Grand potential of free fermions on the floret pentagonal lattice at T = 1/2

The infinite floret pentagonal lattice has sites A to I in each cell (r₁,r₂). The bonds are A–B, A–D, A–I(0,−1), B–E, B–H(1,−1), C–D, C–F(−1,0), C–H(0,−1), D–H, E–F, E–H, F–G, G–H(1,0), G–I, H–I and their translates, where a bare letter means cell 0. Spinless fermions hop with the one-particle matrix h, whose elements are −1 on every bond, with site energies −1 on A, B, C, D, E, F, G, I and 1 on H measured from the chemical potential. With Boltzmann's constant 1, bound W = −7/18 − T ln 2 − Ω, where Ω is the grand potential per site.

Bounds are rounded outwards (lower ones down, upper ones up), and the gaps between them come from the printed numbers.

Over h's eigenvalues ε, Ω = ⟨ε⟩/2 − T⟨ln 2cosh(ε/2T)⟩. So W is the mean of g(x) = (1/2) ln cosh(√x) over the spectrum of x = h². As a sum of T ln(1 + x/ν²) over Matsubara frequencies ν, g has derivatives of alternating sign. The absolute entries of h map the site weights (1, 1, 1, 1, 1, 1, 1, 2, 1) to (4, 5, 5, 5, 5, 4, 5, 8, 5), at most 5 times as much, so x ≤ 25.

Summing the squares in a row of hᵏ gives the diagonal of h²ᵏ.
At A and F, h²: 4×1² = 4; h⁴: 4² + 3×2² + 6×1² = 34; h⁶: 10² + 3×8² + 3×4² + 3×2² + 15×1² = 367; h⁸: 34² + 3×24² + 3×15² + 3×14² + 3×6² + 3×4² + 9×3² + 3×2² + 18×1² = 4414.
At B, C, D, E, G and I, h²: 4×1² = 4; h⁴: 4² + 2×2² + 9×1² = 33; h⁶: 9² + 3×8² + 3×4² + 3×2² + 18×1² = 351.
At H, h²: 7×1² = 7; h⁴: 7² + 12×1² = 61; h⁶: 6×9² + 7² + 12×2² + 12×1² = 595; h⁸: 61² + 12×14² + 6×6² + 6×4² + 12×2² + 18×1² = 6451.

For k = 0, 1, …, the moments mₖ = ⟨xᵏ⟩ begin 1, 13/3, 109/3, 1145/3, 4527, 174983/3, 2391233/3, 34071547/3. The means of (25 − x)xᵏ begin 62/3, 72, 1580/3, 15044/3, 164542/3, 661114.

A Gauss, Radau or Lobatto rule replaces the spectrum by a few weighted nodes with the same moments up to order K, fixing none, one or both ends of x's range as nodes. The others are the roots of a polynomial that is orthogonal under the weight which vanishes at those ends. The rule integrates a Hermite interpolant of g, whose remainder has one sign, so rules with a node at 0 give lower bounds and the others upper bounds.
K = 1: Lobatto gives (62/75) g(0) + (13/75) g(25), so W ≥ 0.373.
   Gauss gives g(13/3), so W ≤ 0.702.
K = 2: Radau gives (158/327) g(0) + (169/327) g(109/13), so W ≥ 0.569.
   Radau gives 0.9605 g(108/31) + (79/2001) g(25) ≈ 0.575 + 0.085, so W ≤ 0.660.
K = 3: Lobatto gives 0.4329 g(0) + 0.5566 g(395/54) + 0.01049 g(25) ≈ 0 + 0.5610 + 0.0226, so W ≥ 0.583.
   Gauss, from the roots of 79x² − 1009x + 1502, gives 0.7200 g(1.720) + 0.2800 g(11.05) ≈ 0.248 + 0.369, so W ≤ 0.617.
K = 4: Radau, from the roots of 751x² − 12937x + 42326, gives 0.3202 g(0) + 0.52015 g(4.3909) + 0.15967 g(12.835) ≈ 0 + 0.3686 + 0.2307, so W ≥ 0.599.
   Radau, from the roots of 53x² − 611x + 778, gives 0.67133 g(1.4576) + 0.3257 g(10.07) + (14/4657) g(25) ≈ 0.2013 + 0.4042 + 0.0065, so W ≤ 0.612.
K = 5: Lobatto, from the roots of 94138x² − 1471444x + 4206803, gives 0.2907 g(0) + 0.50577 g(3.7666) + 0.20244 g(11.864) + 0.001061 g(25) ≈ 0 + 0.32067 + 0.27859 + 0.00228, so W ≥ 0.6015.
   Gauss, from the roots of 13552x³ − 306703x² + 1699361x − 1392702, gives 0.5569 g(0.9880) + 0.36142 g(7.2024) + 0.08172 g(14.44) ≈ 0.1195 + 0.3606 + 0.1270, so W ≤ 0.6071.

Gaps are relative to the last row's midpoint, W ≈ 0.606, and some odd K are skipped.
K | W ≥ | W ≤ | gap/W
6 | 0.6047 | 0.6066 | 0.31%
7 | 0.60504 | 0.60587 | 0.14%
8 | 0.60542 | 0.60578 | 0.059%
10 | 0.605550 | 0.605612 | 0.010%
12 | 0.605568 | 0.605581 | 0.0021%
14 | 0.6055721 | 0.6055745 | 0.00040%
16 | 0.60557296 | 0.60557343 | 7.8×10⁻⁵%
These rules and 20 exact moments took 0.6 s. The high-temperature series begins 13/12 − 109/72 + 229/54 − 8551/560 ≈ −11.46, with growing terms. Over a range of T, K = 8 gives:
T | W ≥ | W ≤
2 | 0.250577 | 0.250578
1 | 0.424842 | 0.424845
1/2 | 0.60542 | 0.60578
1/4 | 0.7365 | 0.7414
1/8 | 0.810 | 0.825

Now reverse the hopping's sign on the B–H(1,−1) bonds.
The moments become 1, 13/3, 109/3, 1097/3, 36391/9, 142823/3, …, first differing at m₃. With the same K for both models, it takes K = 5 to prove that this raises Ω, by W ≤ 0.6011 against the old bound, W ≥ 0.6015.